Randomly cut springs in a harmonic plane of coupled ladders: the zero-point energy

Atoms of mass 1 on the infinite plane of coupled ladders (a square lattice whose horizontal bonds are, column by column, rungs and links) have one displacement x each. A site has 2 leg bonds, 1 rung bond and 1 link bond. A bond costs ½K(x_i − x_j)², with K = 2 (leg), 6 (rung) and 1 (link), and each site has a tether 2x². Independently, with probability 1/3, each link bond is removed.
Bound the quantum ground-state energy per atom, e, with ħ = 1.

Bounds and ranges, including those in percent, are rounded outwards (lower ends down, upper ends up). Gaps and other percentages come from the printed bounds.

Let ξ = 1 or 0 be the factor on a link bond's stiffness, so that ξ_k = ⟨ξᵏ⟩ = 2/3 for every k ≥ 1. With D the force-constant matrix in mass-weighted coordinates, e = ½ tr √D per atom. This is 1.881743 to 1.881744 if every ξ = 1, and 1.810540 to 1.810541 if every ξ = 0. It is jointly concave in the ξ's and, as a trace norm, jointly convex in their square roots. By Jensen's inequality, the uniform crystal with ξ = 2/3 gives e ≤ 1.8588, and that with ξ = 4/9 = ⟨√ξ⟩² gives e ≥ 1.8430. Raising one ξ lowers D^(−1/2), and with it the slope of e in any other, so e is also concave in the probability. Two pure domains thus give e ≥ 2/3 × 1.881743 + 1/3 × 1.810540 ≥ 1.8580.

At most μ₀ = 1 mode per atom can have ω > 0. The moments μ_k = tr Dᵏ per atom are sums over closed walks on the springs. Staying on one has the weight K(1/m_i + 1/m_j), and stepping to another at the same atom ±K/m (a tether is a spring with one end fixed). Using one link bond j times brings a factor ξ_j:
μ₁ = 14 + ξ₁ = 44/3
μ₂ = 240 + 28ξ₁ + 2ξ₂ = 260
μ₃ = 4592 + 720ξ₁ + 84ξ₂ + 4ξ₃ = 15392/3
μ₄ = 93280 + 18368ξ₁ + 2704ξ₂ + 104ξ₁² + 224ξ₃ + 8ξ₄ = 967760/9

Now 2e sums ω over the modes, and μ_k sums ω²ᵏ. By Hölder's inequality, e ≤ ½√(μ₀μ₁) ≤ 1.9149 and e ≥ ½√(μ₁³/μ₂) ≥ 1.7417. Polynomials that are nonnegative for ω ≥ 0 and have no odd power beyond ω, summed over the modes, do better:
(ω − 3)²(ω − 5)²(ω² + 16ω + 79) = ω⁶ − 83ω⁴ + 3811ω² − 15360ω + 17775 ≥ 0, so 30720e ≤ 17775μ₀ + 3811μ₁ − 83μ₂ + μ₃, or e ≤ 1.8627.
ω(ω − 3)²(ω − 5)²(79ω³ + 1264ω² + 7201ω + 15360) = 79ω⁸ − 5597ω⁶ + 145549ω⁴ − 2066175ω² + 3456000ω ≥ 0, so 6912000e ≥ 2066175μ₁ − 145549μ₂ + 5597μ₃ − 79μ₄, or e ≥ 1.8348.

Such polynomials with n double roots need the moments up to μ_2n, and the best roots are Gauss nodes. The moments are exact, from an expansion in the fluctuations of ξ with the listed number of terms.
n | μ_2n/μ_(2n−1) | terms | e ≥ | e ≤ | gap/upper bound | seconds from n − 1 to n
2 | 21.0 | 27 | 1.8417 | 1.8613 | 1.1% | 0.001
3 | 22.3 | 85 | 1.8553 | 1.8585 | 0.17% | 0.002
4 | 23.0 | 244 | 1.85770 | 1.85813 | 0.023% | 0.002
5 | 23.4 | 670 | 1.858016 | 1.858096 | 0.0043% | 0.003
6 | 23.7 | 1792 | 1.858078 | 1.858091 | 0.00070% | 0.007
7 | 23.9 | 4692 | 1.858087 | 1.858091 | 0.00022% | 0.02
In all, 1.858087 ≤ e ≤ 1.858091.

The random mixture lies 0.004% to 0.005% above two pure domains. At other probabilities, with n = 13:
probability | μ₁ | μ₂ | e ≥ | e ≤ | excess over domains
0.1 | 14.9 | 267 | 1.874655 | 1.874656 | 0.001% to 0.002%
0.25 | 14.75 | 262.5 | 1.864010 | 1.864011 | 0.003% to 0.004%
0.5 | 14.5 | 255 | 1.846233 | 1.846234 | 0.004% to 0.006%
0.75 | 14.25 | 247.5 | 1.828410 | 1.828411 | 0.003% to 0.004%
0.9 | 14.1 | 243 | 1.817694 | 1.817695 | 0.001% to 0.002%